Raising a lower bound with T1 and T2 operators, a few at a time: two empty orbitals and four lone pairs of serine with its C5–O6 bond stretched to 2.70 Å

Serine (C₃H₇NO₃, SMILES OCC(N)C(=O)O, with its heavy atoms numbered from the left), with its C5–O6 bond stretched from 1.20 to 2.70 Å. We keep 8 electrons in 6 localized RHF/6-31G orbitals, and freeze the other 48. Filled in the mean field: 1 = s(O6), 2 = sp(C5), 3 = p(O6), 4 = p′(O6). Empty: 5 = p(C5), 6 = p′′(O6).

Let a_p and b_p remove an up and a down electron from orbital p, and E_pq = a_p†a_q + b_p†b_q. Then H = Σ h_pq E_pq + ½ Σ (pq|rs) (E_pq E_rs − δ_qr E_ps) is defined by these rounded integrals, with h_pq = h_qp and (pq|rs) = (qp|rs) = (rs|pq). Any others are set to zero. That can drop small repulsion integrals, apart from their mean field, which we add to h. With that and the rounding, this H is only a model of the active space. Energies are in millihartree.
h11 = −5243, h22 = −2606, h33 = −4579, h44 = −4580, h55 = −1917, h66 = −4517, h12 = −40, h16 = 77, h26 = 408, h35 = −12, h45 = 57
(11|11) = 795, (11|22) = 253, (11|33) = 766, (11|44) = 766, (11|55) = 187, (11|66) = 748, (22|22) = 639, (22|33) = 248, (22|44) = 248, (22|55) = 520, (22|66) = 286, (33|33) = 795, (33|44) = 716, (33|55) = 185, (33|66) = 700, (44|44) = 796, (44|55) = 186, (44|66) = 701, (55|55) = 586, (55|66) = 213, (66|66) = 761
(12|12) = 5, (13|13) = 156, (14|14) = 156, (16|16) = 151, (23|23) = 2, (24|24) = 2, (25|25) = 69, (26|26) = 39, (34|34) = 40, (36|36) = 38, (46|46) = 38, (56|56) = 3
(11|16) = 3, (11|26) = −94, (11|35) = 2, (11|45) = −14, (22|12) = 2, (22|16) = −37, (22|26) = 83, (22|45) = 5, (33|16) = −3, (33|26) = −86, (33|35) = 3, (33|45) = −13, (44|16) = −3, (44|26) = −86, (44|35) = 2, (44|45) = −15, (55|12) = −2, (55|16) = −24, (55|26) = 76, (55|45) = 6, (66|16) = −8, (66|26) = −89, (66|35) = 2, (66|45) = −12
(12|16) = −27, (12|26) = −2, (13|36) = −3, (14|15) = −4, (14|25) = 4, (14|46) = −3, (15|25) = −2, (16|26) = −3, (23|36) = −7, (24|25) = 2, (24|46) = −7, (25|56) = 15, (26|45) = 3

E₀ is the lowest energy of this finite-basis H for 8 electrons with total spin 0. ⟨H⟩ is linear in the moments γ_pq = ⟨E_pq⟩ and Γ(pq|rs) = ⟨E_pq E_rs⟩ − δ_qr γ_ps, the spin-free one- and two-electron reduced density matrices (RDMs). As H is real, we can take the state to be real, with γ_pq = γ_qp and Γ(pq|rs) = Γ(rs|pq) = Γ(qp|sr). Minimizing ⟨H⟩ over all values of the moments that meet a chosen set of necessary conditions is a semidefinite program, and gives a lower bound (the variational 2-RDM method, or bootstrap).

Our operators are the excitations E_pq, the triplet excitations M_pq = √6 b_p†a_q, the singlet pairs S_pq = b_q a_p + b_p a_q, the triplet pairs T_pq = √6 a_q a_p, the hole pairs S† and T†, and c_p = √2 a_p and c†. The square roots only clear fractions. Averaging a state over all directions of its spin leaves γ and Γ unchanged, so we always do so, for trial states too. Then γ and Γ determine the averages of our operators' products, through ⟨a_p†a_q⟩ = γ_pq/2, ⟨a_p†b_r†b_s a_q⟩ = [2Γ(pq|rs) + Γ(ps|rq)]/6 and ⟨a_p†a_r†a_s a_q⟩ = [Γ(pq|rs) − Γ(ps|rq)]/6, and the same with a and b exchanged.

The N-representability conditions that we impose are:
- Sum rules, two for the number of electrons and one for the total spin: Σ γ_pp = 8, Σ_r Γ(pq|rr) = 7γ_pq and Σ_r Γ(pr|rq) = −2γ_pq.
- The square O†O has ⟨O†O⟩ ≥ 0 for every real combination O of the operators in a chosen basis, so that their moment matrix ⟨A†B⟩ is positive semidefinite. It has a block for each type of operator, and the constant 1 counts as type E. Complete blocks give the P (S, T), Q (S†, T†) and G (E, M) conditions.

For a cubic operator O, the three-body terms cancel in the anticommutator {O†, O} = O†O + OO†, which we take as its square. So ⟨{O†, O}⟩ ≥ 0 is one more condition on the same moments (Erdahl). Cubic operators in the basis get blocks of their own, with entries ⟨{A†, B}⟩. The blocks Ec and Ma hold the products E_pq c_r (spin 1/2) and M_pq a_r (spin 3/2), and if complete they give the T2 condition. Sc and Ta hold S_pq c_r (spin 1/2) and T_pq a_r (spin 3/2), and give T1. Not all are independent, as S_pq c_r + S_qr c_p + S_rp c_q = 0.

This H is small enough to diagonalize, so we do that first. To make a trial state, we take the main kets of the exact lowest state, and optimize and round their amplitudes. This trial state, which we don't normalize, gives an upper bound. In its kets, pq creates the singlet pair a_p†b_q† + a_q†b_p†, and pp creates a_p†b_p†.
ψ = 200|11 22 33 44⟩ − 55|11 22 33 66⟩ − 51|11 22 44 66⟩ − 24|11 33 44 55⟩ − 13|11 26 33 45⟩ − 9|22 33 44 66⟩ + 7|11 33 55 66⟩ + 6|11 22 33 45⟩ + 6|11 44 55 66⟩ − 5|11 25 33 46⟩ − 5|11 33 44 66⟩ − 2|11 26 33 55⟩ − 2|11 26 44 55⟩ − |11 33 45 66⟩ − |12 33 44 55⟩ − |12 33 44 66⟩ + |33 44 55 66⟩
Its energy is U ≈ −19761.958, and its correlation energy, counted from its first ket, is 37. The orbitals hold 2.00, 1.96, 1.89, 1.86, 0.04 and 0.26 electrons, each rounded separately. By the gap we mean U minus the lower bound, and by a gain or loss a rise or fall of the lower bound. We also use E₀ to judge our progress and decide when to stop.

We start with every linear and quadratic operator in the basis. The bound is then −19767.99.

At each step we look for single operators or small groups that would rule out the current minimizer, and shortlist them, mainly by cheap estimates that use ψ. We try each candidate by solving again, and keep the one that raises the bound most per operator. Those that we show or work through are picked afterwards: the winner, and a sample that favours large gains and violations. Choices are made before rounding, and ties or very near ties are broken arbitrarily. Gains, losses and computed bounds follow from the rounded gaps, so a very small gain or loss shows as zero. Moments, matrix entries, weights and other diagnostics are each rounded from unrounded values, so they can disagree in the last digits, or show as zero when small. Numbers are computed in floating point unless they are called proved. Proved bounds are rounded outwards, and the windows between them come from the printed numbers, as do percentages. By the minimizer we mean the optimal moments, taken near their analytic centre if they aren't unique.

The dual solution is a certificate: it writes ⟨H⟩ as the bound plus nonnegative terms, such as weighted squares. A term's slack is its value in ψ, so the slacks add up to the gap and show where the bound, or ψ, falls short. In a tight certificate, an operator's square can therefore have a large weight only if the operator nearly annihilates ψ. A certificate's split into squares isn't unique, so squares that we quote in different places can come from different splits. If a square averages to −v at the minimizer, forcing it up to zero should raise the bound by about kv²/2, where k is its stiffness. A new operator often gains more than that, since it allows other squares too. One extra solve gives the stiffness of every square: 1/k = gᵀ(∇²Φ)⁻¹g, where g is the gradient of that average with respect to the independent moments, and Φ = −μ Σ log det is the interior-point solver's barrier, summed over the blocks and scalar inequalities, at the central path's point with μ = gap/200.

Step 1. The gap is 6.03. We try 12 candidates, and show 8.
Terms with most slack, taking at most one from each block: the square of S22† + 0.31 S26† + 0.16 S11† + 0.14 S55† + … with weight 62 has 2.1; the square of E55 + 0.92 E22 + 0.41 E26 − 1.36 + … with weight 290 has 2.1; the square of T26† + 0.99 T12† + 0.13 T45† − 0.04 T16† + … with weight 9.4 has 0.7.
(a) The minimizer has γ44 = 1.80 (1.86 in ψ) and Γ(44|55) = 0.14 (0.07 in ψ). For A = M42a5,
⟨{A†, A}⟩ = 3γ44 − 2Γ(22|44) + Γ(22|55) − Γ(24|42) − Γ(25|52) − 2Γ(44|55) − Γ(45|54) = −0.011
So O = A has ⟨{O†, O}⟩ = −0.011, against 0.0038 in ψ.
Adding M42a5 would give the enlarged matrix the lowest eigenvalue −0.011, whose eigenvector's square has stiffness 48, which suggests a gain of less than 0.01. It gains 0.00.
(b) The minimizer has γ44 = 1.80 (1.86 in ψ) and Γ(24|42) = −1.68 (−1.82 in ψ; coefficient 2 in ⟨H⟩). For A = M42a5 and B = M24a5,
⟨{A†, A}⟩ = 3γ44 − 2Γ(22|44) + Γ(22|55) − Γ(24|42) − Γ(25|52) − 2Γ(44|55) − Γ(45|54) = −0.01
⟨{A†, B}⟩ = −3Γ(24|24) = −0.18, ⟨{B†, B}⟩ = 3γ22 − 2Γ(22|44) − 2Γ(22|55) − Γ(24|42) − Γ(25|52) + Γ(44|55) − Γ(45|54) = 0.35
So O = A + 0.4B has ⟨{O†, O}⟩ = −0.10, against 0.050 in ψ.
Adding M24a5 and M42a5 would give eigenvalue −0.084 and stiffness 41, so we expect 0.14. They gain 0.21, and separately they gain 0.00 and 0.00.
Gains from other candidates: M24a5, M42a5 and M62a6 → 0.28; M62a6 → 0.00; S22c5 and S26c5 → 0.48; S22c5, S26c5 and S66c5 → 2.44; S22c5, S56c2 and S66c5 → 1.60; S25c6 → 0.02.
We keep S22c5, S26c5 and S66c5. The new certificate has S66c5 in the square of S22c5 + 0.43 S26c5 + 0.08 S66c5, with weight 45, and its cross terms with S66c5 supply 28 of the coefficient 39 of Γ(26|26) in ⟨H⟩.

Step 2. The gap is 3.59. We try 29 candidates, and show 8.
Terms with most slack: the square of S22c5 + 0.43 S26c5 + 0.08 S66c5 with weight 45 has 1.0; the square of E55 + 0.95 E22 + 0.4 E26 − 1.6 + … with weight 219 has 0.7; the square of T12† + 0.98 T26† − 0.17 T16† + 0.16 T45† + … with weight 6.2 has 0.42.
(a) The minimizer has γ44 = 1.81 (1.86 in ψ) and Γ(44|55) = 0.12 (0.07 in ψ). For A = M42a5 and B = M22a6,
⟨{A†, A}⟩ = 3γ44 − 2Γ(22|44) + Γ(22|55) − Γ(24|42) − Γ(25|52) − 2Γ(44|55) − Γ(45|54) = −0.03
⟨{A†, B}⟩ = −2Γ(24|56) − Γ(26|54) = 0.046, ⟨{B†, B}⟩ = 3γ22 − 3Γ(22|22) − Γ(22|66) − 2Γ(26|62) = 0.01
So O = A − 0.7B has ⟨{O†, O}⟩ = −0.090, against 0.0026 in ψ.
Adding M22a6 and M42a5 would give eigenvalue −0.061 and stiffness 140, so we expect 0.26. They gain 0.38, and separately they gain 0.00 and 0.06.
(b) The minimizer has γ55 = 0.11 (0.04 in ψ). For A = S55c2 and B = S56c4,
⟨{A†, A}⟩ = 8 − 4γ22 − 8γ55 + 4Γ(22|55) + 4Γ(55|55) = −0.030
⟨{A†, B}⟩ = 2Γ(24|56) = −0.08, ⟨{B†, B}⟩ = 4 − 2γ44 − 2γ55 − 2γ66 + Γ(44|55) + Γ(44|66) + 2Γ(55|66) + 2Γ(56|65) = 0.16
So O = A + 0.4B has ⟨{O†, O}⟩ = −0.068, against 0.0049 in ψ.
Adding S55c2 and S56c4 would give eigenvalue −0.060 and stiffness 170, so we expect 0.31. They gain 0.59, and separately they gain 0.33 and 0.00.
(c) The minimizer has γ55 = 0.11 (0.04 in ψ) and Γ(25|52) = −0.07 (−0.01 in ψ; coefficient 69 in ⟨H⟩). For A = S25c6 and B = S26c5,
⟨{A†, A}⟩ = 4 − 2γ22 − 2γ55 − 2γ66 + 2Γ(22|55) + Γ(22|66) + 2Γ(25|52) + Γ(55|66) = −0.008
⟨{A†, B}⟩ = −2 + γ22 + γ55 + γ66 − Γ(22|55) − Γ(22|66) − Γ(25|52) − Γ(26|62) + Γ(56|65) = −0.037, ⟨{B†, B}⟩ = 4 − 2γ22 − 2γ55 − 2γ66 + Γ(22|55) + 2Γ(22|66) + 2Γ(26|62) + Γ(55|66) = 0.17
So O = A + 0.2B has ⟨{O†, O}⟩ = −0.016, against 0.0002 in ψ.
Adding S25c6 would give eigenvalue −0.019 and stiffness 1200, so we expect 0.22. It gains 0.37.
Gains from other candidates: M33a5 → 0.00; S24c6 → 0.09; S55c2, S55c6 and S56c4 → 0.81; S55c4 → 0.14; S56c2 → 0.37.
We keep S25c6, which takes three electrons from sp(C5), p(C5) and p′′(O6). Since S25c6 takes an electron from the nearly empty p(C5), and its adjoint puts an electron into the nearly full sp(C5), both nearly annihilate ψ, and its square averages to only 0.0011 there. The new certificate has S25c6 in the square of S25c6 + 0.19 S22c5 + 0.18 S26c5 + 0.025 S66c5, with weight 37, and its cross terms with S25c6 supply 24 of the coefficient 30 of Γ(25|56) in ⟨H⟩.

Step 3. The gap is 3.22. We try 29 candidates, and show 10.
(a) The minimizer has γ55 = 0.09 (0.04 in ψ). For A = S55c2 and B = S45c6,
⟨{A†, A}⟩ = 8 − 4γ22 − 8γ55 + 4Γ(22|55) + 4Γ(55|55) = −0.017
⟨{A†, B}⟩ = 2Γ(26|54) = 0.06, ⟨{B†, B}⟩ = 4 − 2γ44 − 2γ55 − 2γ66 + 2Γ(44|55) + Γ(44|66) + 2Γ(45|54) + Γ(55|66) = 0.25
So O = A − 0.2B has ⟨{O†, O}⟩ = −0.031, against 0.0041 in ψ.
Adding S45c6 and S55c2 would give eigenvalue −0.031 and stiffness 380, so we expect 0.18. They gain 0.39, and separately they gain 0.00 and 0.23.
(b) The minimizer has γ55 = 0.09 (0.04 in ψ). For A = S55c2,
⟨{A†, A}⟩ = 8 − 4γ22 − 8γ55 + 4Γ(22|55) + 4Γ(55|55) = −0.017
So O = A has ⟨{O†, O}⟩ = −0.017, against 0.0060 in ψ.
Adding S55c2 would give eigenvalue −0.017 and stiffness 930, so we expect 0.13. It gains 0.23.
(c) The minimizer has Γ(55|66) = 0.10 (0.02 in ψ) and Γ(26|62) = −0.17 (−0.23 in ψ; coefficient 39 in ⟨H⟩). For A = M62a5, B = M25a6 and C = M62a4,
⟨{A†, A}⟩ = 3γ66 + Γ(22|55) − 2Γ(22|66) − Γ(25|52) − Γ(26|62) − 2Γ(55|66) − Γ(56|65) = 0.032
⟨{A†, B}⟩ = 3Γ(26|26) = −0.44, ⟨{B†, B}⟩ = 3γ22 − 2Γ(22|55) − 2Γ(22|66) − Γ(25|52) − Γ(26|62) + Γ(55|66) − Γ(56|65) = 5.09
⟨{A†, C}⟩ = Γ(22|45) − Γ(24|52) − 2Γ(45|66) − Γ(46|65) = 0.39, ⟨{B†, C}⟩ = 0, ⟨{C†, C}⟩ = 3γ66 + Γ(22|44) − 2Γ(22|66) − Γ(24|42) − Γ(26|62) − 2Γ(44|66) − Γ(46|64) = 5.02
So O = A + 0.1B − 0.1C has ⟨{O†, O}⟩ = −0.033, against 0.054 in ψ.
Adding M25a6, M62a4 and M62a5 would give eigenvalue −0.037 and stiffness 330, so we expect 0.23. They gain 0.32, though none of them helps alone.
Gains from other candidates: M22a6 and M42a5 → 0.21; S12c5 → 0.04; S22c4 → 0.20; S44c5 → 0.02; S46c2 → 0.10; S55c2 and S56c4 → 0.42; S55c4 → 0.12.
We keep S55c2, which takes three electrons from sp(C5) and p(C5). Since S55c2 takes an electron from the nearly empty p(C5), and its adjoint puts an electron into the nearly full sp(C5), both nearly annihilate ψ, and its square averages to only 0.0060 there.

Step 4. The gap is 2.991. We try 30 candidates, and show 12.
Slack in each block or other part of the certificate, leaving out any that rounds to zero: E 0.84, M 0.64, S 0.14, S† 0.43, T† 0.15, Sc 0.79.
(a) The minimizer has γ55 = 0.10 (0.04 in ψ). For A = S55c2 and B = S66c2,
⟨{A†, A}⟩ = 8 − 4γ22 − 8γ55 + 4Γ(22|55) + 4Γ(55|55) = 0
⟨{A†, B}⟩ = 4Γ(56|56) = 0.066, ⟨{B†, B}⟩ = 8 − 4γ22 − 8γ66 + 4Γ(22|66) + 4Γ(66|66) = 0.80
So O = A − 0.1B has ⟨{O†, O}⟩ = −0.0052, against 0.013 in ψ.
Adding S66c2 would give eigenvalue −0.0054 and stiffness 3500, so we expect 0.051. It gains 0.082.
(b) The minimizer has Γ(22|22) = 1.87 (1.95 in ψ) and γ55 = 0.10 (0.04 in ψ). For A = S22c5, B = S66c5 and C = S22c4,
⟨{A†, A}⟩ = 8 − 8γ22 − 4γ55 + 4Γ(22|22) + 4Γ(22|55) = 0.073
⟨{A†, B}⟩ = 4Γ(26|26) = −0.545, ⟨{B†, B}⟩ = 8 − 4γ55 − 8γ66 + 4Γ(55|66) + 4Γ(66|66) = 6.69
⟨{A†, C}⟩ = −4γ45 + 4Γ(22|45) = 0.505, ⟨{B†, C}⟩ = 0, ⟨{C†, C}⟩ = 8 − 8γ22 − 4γ44 + 4Γ(22|22) + 4Γ(22|44) = 7.00
So O = A + 0.08B − 0.07C has ⟨{O†, O}⟩ = −0.0078, against 0.034 in ψ.
Adding S22c4 would give eigenvalue −0.011 and stiffness 1200, so we expect 0.073. It gains 0.245.
Gains from other candidates: M22a6 and M42a5 → 0.113; M33a6 → 0.000; S12c5 → 0.049; S22c4 and S55c4 → 0.471; S45c6 → 0.158; S46c2 → 0.081; S55c4 → 0.130; S55c6 → 0.116; S55c6 and S56c4 → 0.314; S56c4 → 0.189.
We keep S22c4, which takes three electrons from sp(C5) and p′(O6).

Step 5. The gap is 2.746. We try 30 candidates, and show 8.
The minimizer has Γ(22|26) = −0.09 (−0.01 in ψ; coefficient 166 in ⟨H⟩) and Γ(22|22) = 1.88 (1.95 in ψ). For A = S22c5, B = S26c5, C = S55c4 and D = S66c5,
⟨{A†, A}⟩ = 8 − 8γ22 − 4γ55 + 4Γ(22|22) + 4Γ(22|55) = 0.066
⟨{A†, B}⟩ = −4γ26 + 4Γ(22|26) + 2Γ(26|55) = −0.0819, ⟨{B†, B}⟩ = 4 − 2γ22 − 2γ55 − 2γ66 + Γ(22|55) + 2Γ(22|66) + 2Γ(26|62) + Γ(55|66) = 0.155
⟨{A†, C}⟩ = −4Γ(24|25) = −0.016, ⟨{B†, C}⟩ = −2Γ(24|65) − 2Γ(25|64) = 0.191, ⟨{C†, C}⟩ = 8 − 4γ44 − 8γ55 + 4Γ(44|55) + 4Γ(55|55) = 0.50
⟨{A†, D}⟩ = 4Γ(26|26) = −0.50, ⟨{B†, D}⟩ = −4γ26 + 2Γ(26|55) + 4Γ(26|66) = 0.27, ⟨{C†, D}⟩ = −4Γ(46|56) = 0.06, ⟨{D†, D}⟩ = 8 − 4γ55 − 8γ66 + 4Γ(55|66) + 4Γ(66|66) = 6.79
So O = A + 0.7B − 0.2C + 0.05D has ⟨{O†, O}⟩ = −0.015, against 0.010 in ψ.
Adding S55c4 would give eigenvalue −0.015 and stiffness 490, so we expect 0.055. It gains 0.226.
Other candidates:
add | lowest eigenvector of the enlarged matrix | eigenvalue −v | eigenvector's square in ψ | k | kv²/2 | gain
M22a6, M42a5 | 0.8 M22a6 − 0.6 M42a5 | −0.029 | 0.0023 | 140 | 0.059 | 0.101
S33c2, S44c2, S66c2 | 0.8 S55c2 − 0.6 S66c2 − 0.1 S44c2 − 0.1 S33c2 | −0.048 | 0.065 | 130 | 0.15 | 0.471
S45c6 | S55c2 − 0.2 S45c6 | −0.012 | 0.0040 | 540 | 0.039 | 0.143
S46c5 | S55c2 − 0.2 S46c5 | −0.0021 | 0.0065 | 1800 | 0.004 | 0.023
S55c6 | S55c2 − 0.03 S55c6 | −0.0051 | 0.011 | 4400 | 0.057 | 0.095
S56c4 | 0.9 S55c2 + 0.4 S56c4 | −0.025 | 0.0042 | 180 | 0.056 | 0.172
S66c2 | S55c2 − 0.07 S66c2 | −0.0039 | 0.0082 | 5000 | 0.038 | 0.069
We keep S55c4, which takes three electrons from p′(O6) and p(C5). The new certificate has S55c4 in the square of S22c5 + 0.39 S26c5 + 0.06 S66c5 − 0.04 S55c4 + …, with weight 63.

Step 6. The gap is 2.520. We try 31 candidates, and show 9.
Terms with most slack: the square of S22c5 + 0.42 S26c5 + 0.11 S25c6 + 0.06 S66c5 + … with weight 61 has 0.6; the square of E55 + 0.93 E22 + 0.48 E26 − 1.25 + … with weight 134 has 0.6.
(a) The minimizer has Γ(22|22) = 1.87 (1.95 in ψ) and Γ(22|26) = −0.09 (−0.01 in ψ; coefficient 166 in ⟨H⟩). For A = S22c5, B = S26c5, C = S24c6 and D = S66c5,
⟨{A†, A}⟩ = 8 − 8γ22 − 4γ55 + 4Γ(22|22) + 4Γ(22|55) = 0.0750
⟨{A†, B}⟩ = −4γ26 + 4Γ(22|26) + 2Γ(26|55) = −0.0990, ⟨{B†, B}⟩ = 4 − 2γ22 − 2γ55 − 2γ66 + Γ(22|55) + 2Γ(22|66) + 2Γ(26|62) + Γ(55|66) = 0.191
⟨{A†, C}⟩ = 2Γ(24|56) = −0.0717, ⟨{B†, C}⟩ = γ45 − Γ(22|45) − Γ(24|52) + Γ(46|65) = 0.006, ⟨{C†, C}⟩ = 4 − 2γ22 − 2γ44 − 2γ66 + 2Γ(22|44) + Γ(22|66) + 2Γ(24|42) + Γ(44|66) = 0.284
⟨{A†, D}⟩ = 4Γ(26|26) = −0.520, ⟨{B†, D}⟩ = −4γ26 + 2Γ(26|55) + 4Γ(26|66) = 0.291, ⟨{C†, D}⟩ = −2Γ(25|46) − 2Γ(26|45) = 0.49, ⟨{D†, D}⟩ = 8 − 4γ55 − 8γ66 + 4Γ(55|66) + 4Γ(66|66) = 6.72
So O = A + 0.4B + 0.2C + 0.05D has ⟨{O†, O}⟩ = −0.0038, against 0.020 in ψ.
Adding S24c6 would give eigenvalue −0.0078 and stiffness 960, so we expect 0.029. It gains 0.105.
(b) The minimizer has Γ(26|62) = −0.15 (−0.23 in ψ; coefficient 39 in ⟨H⟩) and γ22 = 1.91 (1.96 in ψ). For A = M22a6 and B = M42a5,
⟨{A†, A}⟩ = 3γ22 − 3Γ(22|22) − Γ(22|66) − 2Γ(26|62) = 0.006
⟨{A†, B}⟩ = −2Γ(24|56) − Γ(26|54) = 0.042, ⟨{B†, B}⟩ = 3γ44 − 2Γ(22|44) + Γ(22|55) − Γ(24|42) − Γ(25|52) − 2Γ(44|55) − Γ(45|54) = 0.01
So O = A − 0.9B has ⟨{O†, O}⟩ = −0.062, against 0.0040 in ψ.
Adding M22a6 and M42a5 would give eigenvalue −0.032 and stiffness 160, so we expect 0.082. They gain 0.109, though neither helps alone.
(c) The minimizer has γ55 = 0.10 (0.04 in ψ). For A = S55c2 and B = S56c4,
⟨{A†, A}⟩ = 8 − 4γ22 − 8γ55 + 4Γ(22|55) + 4Γ(55|55) = 0
⟨{A†, B}⟩ = 2Γ(24|56) = −0.072, ⟨{B†, B}⟩ = 4 − 2γ44 − 2γ55 − 2γ66 + Γ(44|55) + Γ(44|66) + 2Γ(55|66) + 2Γ(56|65) = 0.17
So O = A + 0.4B has ⟨{O†, O}⟩ = −0.030, against 0.0049 in ψ.
Adding S56c4 would give eigenvalue −0.027 and stiffness 200, so we expect 0.073. It gains 0.178.
Gains from other candidates: S25c4 → 0.019; S26c4 → 0.031; S33c4 and S66c4 → 0.079; S46c2 → 0.062; S46c5 → 0.026; S55c6 → 0.104.
We keep S56c4, which takes three electrons from p′(O6), p(C5) and p′′(O6).

Step 7. The gap is 2.342. We try 32 candidates, and show 8.
(a) The minimizer has γ55 = 0.09 (0.04 in ψ). For A = S55c2, B = S45c2 and C = S56c4,
⟨{A†, A}⟩ = 8 − 4γ22 − 8γ55 + 4Γ(22|55) + 4Γ(55|55) = 0.0011
⟨{A†, B}⟩ = −4γ45 + 2Γ(22|45) + 4Γ(45|55) = −0.0204, ⟨{B†, B}⟩ = 4 − 2γ22 − 2γ44 − 2γ55 + Γ(22|44) + Γ(22|55) + 2Γ(44|55) + 2Γ(45|54) = 0.21
⟨{A†, C}⟩ = 2Γ(24|56) = −0.0127, ⟨{B†, C}⟩ = γ26 + Γ(24|46) − Γ(25|56) − Γ(26|55) = 0.026, ⟨{C†, C}⟩ = 4 − 2γ44 − 2γ55 − 2γ66 + Γ(44|55) + Γ(44|66) + 2Γ(55|66) + 2Γ(56|65) = 0.14
So O = A + 0.1B + 0.1C has ⟨{O†, O}⟩ = −0.0015, against 0.0058 in ψ.
Adding S45c2 would give eigenvalue −0.0016 and stiffness 10000, so we expect 0.013. It gains 0.029.
(b) The minimizer has γ55 = 0.09 (0.04 in ψ) and Γ(22|66) = 0.44 (0.50 in ψ). For A = S55c2, B = S66c2, C = S33c2 and D = S44c2,
⟨{A†, A}⟩ = 8 − 4γ22 − 8γ55 + 4Γ(22|55) + 4Γ(55|55) = 0.001
⟨{A†, B}⟩ = 4Γ(56|56) = 0.048, ⟨{B†, B}⟩ = 8 − 4γ22 − 8γ66 + 4Γ(22|66) + 4Γ(66|66) = 0.773
⟨{A†, C}⟩ = 4Γ(35|35) = 0.02, ⟨{B†, C}⟩ = 4Γ(36|36) = −1.64, ⟨{C†, C}⟩ = 8 − 4γ22 − 8γ33 + 4Γ(22|33) + 4Γ(33|33) = 7.31
⟨{A†, D}⟩ = 4Γ(45|45) = 0.02, ⟨{B†, D}⟩ = 4Γ(46|46) = −1.77, ⟨{C†, D}⟩ = 4Γ(34|34) = 0.43, ⟨{D†, D}⟩ = 8 − 4γ22 − 8γ44 + 4Γ(22|44) + 4Γ(44|44) = 7.09
So O = A − 0.9B − 0.2C − 0.2D has ⟨{O†, O}⟩ = −0.092, against 0.15 in ψ.
Adding S33c2, S44c2 and S66c2 would give eigenvalue −0.051 and stiffness 100, so we expect 0.13. They gain 0.447, and separately they gain 0.000, 0.010 and 0.033.
Gains from other candidates: M42a6, M62a4 and M62a5 → 0.149; M45a6 and M64a5 → 0.034; S24c5 → 0.030; S33c4, S44c5 and S66c4 → 0.108; S44c5 → 0.030; S55c6 → 0.083.
We keep S33c2, S44c2 and S66c2.

Step 8. The gap is 1.895. We try 32 candidates, and show 7.
Slack by part: E 0.60, M 0.36, S 0.19, S† 0.18, T† 0.04, Sc 0.53.
Gains from some candidates: M24a5 and M42a5 → 0.025; M42a6, M62a4 and M62a5 → 0.063; M45a6, M55a6 and M64a5 → 0.025; S15c4 → 0.004; S44c5 → 0.026; S45c2 → 0.067; S55c1 → 0.019.
A larger group can help where its members can't. So when progress is slow, we may also add many of a block's operators at once, and repeatedly drop those that the certificate needs least. Of the groups along the way that are small enough for one step (never over 14) and keep over 15% of the gain that the pruning starts with, we take the one that gains most per operator. Blocks that are hardly violated or lack fewer than four operators are left out. A dash means that the operators added gain too little to be worth pruning, or that pruning left no such group. In blocks Ec, Ma and Sc the pruning starts from only 64 of the missing operators.
block | lowest eigenvalue if complete | missing operators | gain from all | group left by pruning | its gain | per operator
Ec | −0.046 | 216 | 1.701 | – | – | –
Ma | −0.062 | 90 | 0.521 | M11a2, M11a5, M25a6, M41a2, M42a6, M62a4, M62a5 | 0.153 | 0.022
Sc | −0.052 | 79 | 0.403 | S45c2, S66c4 | 0.072 | 0.036
We keep S45c2, which takes three electrons from sp(C5), p′(O6) and p(C5).

Step 9. The gap is 1.828. We try 41 candidates, and show 9.
add | eigenvector | −v | in ψ | k | kv²/2 | gain
M24a5, M42a5 | M42a5 + 0.2 M24a5 | −0.015 | 0.0061 | 140 | 0.016 | 0.026
M42a5, M62a6 | 0.9 M42a5 − 0.5 M62a6 | −0.0090 | 0.0033 | 82 | 0.003 | 0.004
M42a6, M62a4, M62a5 | 0.7 M42a6 + 0.6 M62a5 − 0.2 M62a4 | −0.027 | 0.037 | 65 | 0.024 | 0.030
S22c3 | 0.9 S22c5 + 0.3 S26c5 − 0.2 S25c6 − 0.016 S22c3 + … | −0.0016 | 0.0051 | 8800 | 0.011 | 0.037
S22c6 | S55c2 − 0.2 S66c2 + 0.1 S45c2 − 0.04 S22c6 + … | −0.0012 | 0.0069 | 16000 | 0.012 | 0.026
S25c3 | 0.9 S55c2 + 0.3 S25c3 − 0.2 S66c2 + 0.07 S45c2 + … | −0.0013 | 0.0080 | 540 | <0.001 | 0.002
S33c4, S66c4 | 0.7 S22c5 + 0.5 S25c6 + 0.4 S66c4 + 0.3 S26c5 + … | −0.0033 | 0.011 | 740 | 0.004 | 0.040
S44c5 | 0.7 S25c6 + 0.6 S22c5 + 0.4 S26c5 − 0.09 S44c5 + … | −0.00072 | 0.0029 | 22000 | 0.006 | 0.014
S46c2 | S25c6 + 0.2 S26c5 − 0.1 S46c2 + 0.08 S22c5 + … | −0.0028 | 0.0032 | 2900 | 0.011 | 0.027
We keep S22c3, which takes three electrons from sp(C5) and p(O6).

Step 10. The gap is 1.791. We try 44 candidates, and show 7.
Terms with most slack: the square of E55 + 0.94 E22 + 0.48 E26 − 1.27 + … with weight 123 has 0.43; the square of S55c2 − 0.21 S66c2 + 0.08 S45c2 − 0.06 S44c2 + … with weight 31 has 0.27; the square of M25 − 0.76 M65 + 0.31 M15 + 0.21 M46 + … with weight 6.2 has 0.25.
add | eigenvector | −v | in ψ | k | kv²/2 | gain
M24a5, M42a5 | M42a5 + 0.2 M24a5 | −0.018 | 0.0057 | 140 | 0.023 | 0.036
M42a5, M64a5 | M42a5 − 0.08 M64a5 | −0.0062 | 0.0079 | 130 | 0.002 | 0.004
M42a6, M62a4, M62a5 | 0.7 M42a6 + 0.7 M62a5 − 0.2 M62a4 | −0.029 | 0.037 | 66 | 0.028 | 0.031
S22c6 | S55c2 − 0.2 S66c2 + 0.1 S45c2 − 0.04 S22c6 + … | −0.0013 | 0.0070 | 16000 | 0.014 | 0.027
S24c6 | 0.9 S25c6 − 0.4 S22c5 + 0.1 S24c6 + … | −0.0025 | 0.0030 | 3000 | 0.009 | 0.026
S46c2 | S25c6 + 0.2 S26c5 − 0.1 S46c2 + 0.08 S22c5 + … | −0.0029 | 0.0033 | 2800 | 0.012 | 0.026
S56c1 | S25c6 − 0.2 S22c5 + 0.1 S26c5 + 0.04 S56c1 + … | −0.00017 | 0.00027 | 46000 | 0.001 | 0.003
We keep S22c6, which takes three electrons from sp(C5) and p′′(O6).

Step 11. The gap is 1.764. We try 47 candidates, and show 12.
(a) The minimizer has γ44 = 1.824 (1.856 in ψ) and Γ(44|55) = 0.097 (0.066 in ψ). For A = M42a5 and B = M24a5,
⟨{A†, A}⟩ = 3γ44 − 2Γ(22|44) + Γ(22|55) − Γ(24|42) − Γ(25|52) − 2Γ(44|55) − Γ(45|54) = −0.004
⟨{A†, B}⟩ = −3Γ(24|24) = −0.079, ⟨{B†, B}⟩ = 3γ22 − 2Γ(22|44) − 2Γ(22|55) − Γ(24|42) − Γ(25|52) + Γ(44|55) − Γ(45|54) = 0.44
So O = A + 0.2B has ⟨{O†, O}⟩ = −0.018, against 0.0084 in ψ.
Adding M24a5 and M42a5 would give eigenvalue −0.018 and stiffness 140, so we expect 0.023. They gain 0.035, and separately they gain 0.000 and 0.002.
(b) The minimizer has γ66 = 0.30 (0.26 in ψ) and γ55 = 0.08 (0.04 in ψ). For A = S25c6, B = S26c5 and C = S24c6,
⟨{A†, A}⟩ = 4 − 2γ22 − 2γ55 − 2γ66 + 2Γ(22|55) + Γ(22|66) + 2Γ(25|52) + Γ(55|66) = 0.0048
⟨{A†, B}⟩ = −2 + γ22 + γ55 + γ66 − Γ(22|55) − Γ(22|66) − Γ(25|52) − Γ(26|62) + Γ(56|65) = −0.0247, ⟨{B†, B}⟩ = 4 − 2γ22 − 2γ55 − 2γ66 + Γ(22|55) + 2Γ(22|66) + 2Γ(26|62) + Γ(55|66) = 0.133
⟨{A†, C}⟩ = −2γ45 + 2Γ(22|45) + 2Γ(24|52) + Γ(45|66) = −0.028, ⟨{B†, C}⟩ = γ45 − Γ(22|45) − Γ(24|52) + Γ(46|65) = 0.007, ⟨{C†, C}⟩ = 4 − 2γ22 − 2γ44 − 2γ66 + 2Γ(22|44) + Γ(22|66) + 2Γ(24|42) + Γ(44|66) = 0.30
So O = A + 0.2B + 0.1C has ⟨{O†, O}⟩ = −0.0021, against 0.0030 in ψ.
Adding S24c6 would give eigenvalue −0.0027 and stiffness 2900, so we expect 0.011. It gains 0.029.
(c) The minimizer has γ44 = 1.824 (1.856 in ψ) and Γ(25|52) = −0.045 (−0.013 in ψ; coefficient 69 in ⟨H⟩). For A = E42c5, B = E45c2 and C = E65c4,
⟨{A†, A}⟩ = 2γ44 + Γ(22|55) + 2Γ(24|42) − Γ(44|55) = 0.0876
⟨{A†, B}⟩ = −γ44 − Γ(24|42) + Γ(25|52) − Γ(45|54) = −0.1262, ⟨{B†, B}⟩ = 2γ44 − Γ(22|44) + Γ(22|55) + 2Γ(45|54) = 0.1745
⟨{A†, C}⟩ = −Γ(24|64) = 0.011, ⟨{B†, C}⟩ = −Γ(24|64) = 0.011, ⟨{C†, C}⟩ = 2γ66 + Γ(44|55) − Γ(44|66) + 2Γ(56|65) = 0.36
So O = A + 0.7B − 0.1C has ⟨{O†, O}⟩ = −0.0037, against 0.0073 in ψ.
Adding E42c5, E45c2 and E65c4 would give eigenvalue −0.0031 and stiffness 640, so we expect 0.003. They gain 0.004, though none of them helps alone.
Gains from other candidates: M24a5, M42a5 and M62a6 → 0.040; M24a5, M42a5 and M64a5 → 0.046; M42a5 and M62a6 → 0.007; M42a6, M62a4 and M62a5 → 0.026; S15c4 → 0.003; S26c4 → 0.024; S26c4, S33c5 and S66c4 → 0.026; S46c2 → 0.026; S55c1 → 0.019.
We keep S24c6, which takes three electrons from sp(C5), p′(O6) and p′′(O6).

At step 10 we also tried adding many operators at once and pruning them, but got no better small group. With 15 operators added, the bound is −19763.693 and the gap is 1.735. We stop here, after trying two more steps and undoing them, because they gain little per operator. The first one's best candidate, S55c1, would gain only 0.019. Adding many operators at once and pruning them gives no better small group.

To judge what completing one block would gain, we can add up kv²/2 over the negative eigenvectors that it would have at the last minimizer:
block | lowest eigenvalue | Σ kv²/2 | gain
Ec | −0.030 | 0.40 | 1.543
Ma | −0.043 | 0.25 | 0.406
Sc | −0.022 | 0.066 | 0.243
Ta | 0.0009 | 0 | 0.000
Completing every cubic block would leave a gap of 0.182.

Call an orbital full if it holds over 1.5 electrons in ψ, empty if under 0.5, and otherwise half-full. This is what the bound loses when a whole class of operators is taken out of the basis, leaving aside the constant and any linear operators:
block | takes electrons from | puts them into | operators | loss
Sc | full, full, full | – | 4 | 0.815
Sc | empty, full, full | – | 4 | 3.65
Sc | empty, empty, full | – | 6 | 3.41
Sc | empty, empty, empty | – | 1 | 2.00

The sum-of-squares certificate for the conditions that we chose, rounded to rational numbers and verified in exact arithmetic, proves E₀ ≥ −19763.694. These are some of its main squares:
weight | operator | slack
204 | S11† + 0.19 S44† + 0.19 S33† + 0.15 S66† + … | 0.04
119 | M33 + 0.99 M44 + 0.98 M55 + 0.98 M22 + … | 0.02
118 | E55 + 0.93 E22 + 0.49 E26 − 1.25 + … | 0.42
96 | S55 + 0.15 S66 + 0.13 S22 + 0.07 S26 + … | 0.18
68 | S22c5 + 0.41 S26c5 − 0.05 S55c4 + 0.05 S66c5 + … | 0.25
33 | S55c2 − 0.2 S66c2 + 0.11 S45c2 + 0.06 S56c4 + … | 0.23
The sum E22 + E55 counts the electrons in sp(C5) and p(C5) together, and that number fluctuates much less than its parts: its variance is 0.0041 in ψ, against 0.069 for E55 alone.
To see why S55 and S22 go together, note that S55|11 33 44 55⟩ = S22|11 22 33 44⟩. These kets have amplitudes −24 and 200 in ψ, so they cancel in S55 + 0.12 S22. Its square averages to 0.0016 in ψ, against 0.058 for S55 alone.
Note that (S22c5)†|11 33 44 66⟩ = (S66c5)†|11 22 33 44⟩. These kets have amplitudes −5 and 200 in ψ, so they cancel in the adjoint of S22c5 + 0.025 S66c5. Its square averages to 0.0062 in ψ, against 0.011 for S22c5 alone.

With the trial state, we have proved −19763.694 ≤ E₀ ≤ −19761.958, a window of 1.736, or 4.7% of ψ's correlation energy. Our earlier diagonalization gave E₀ ≈ −19762.069, so the lower bound is off by 1.625 and the upper by 0.111.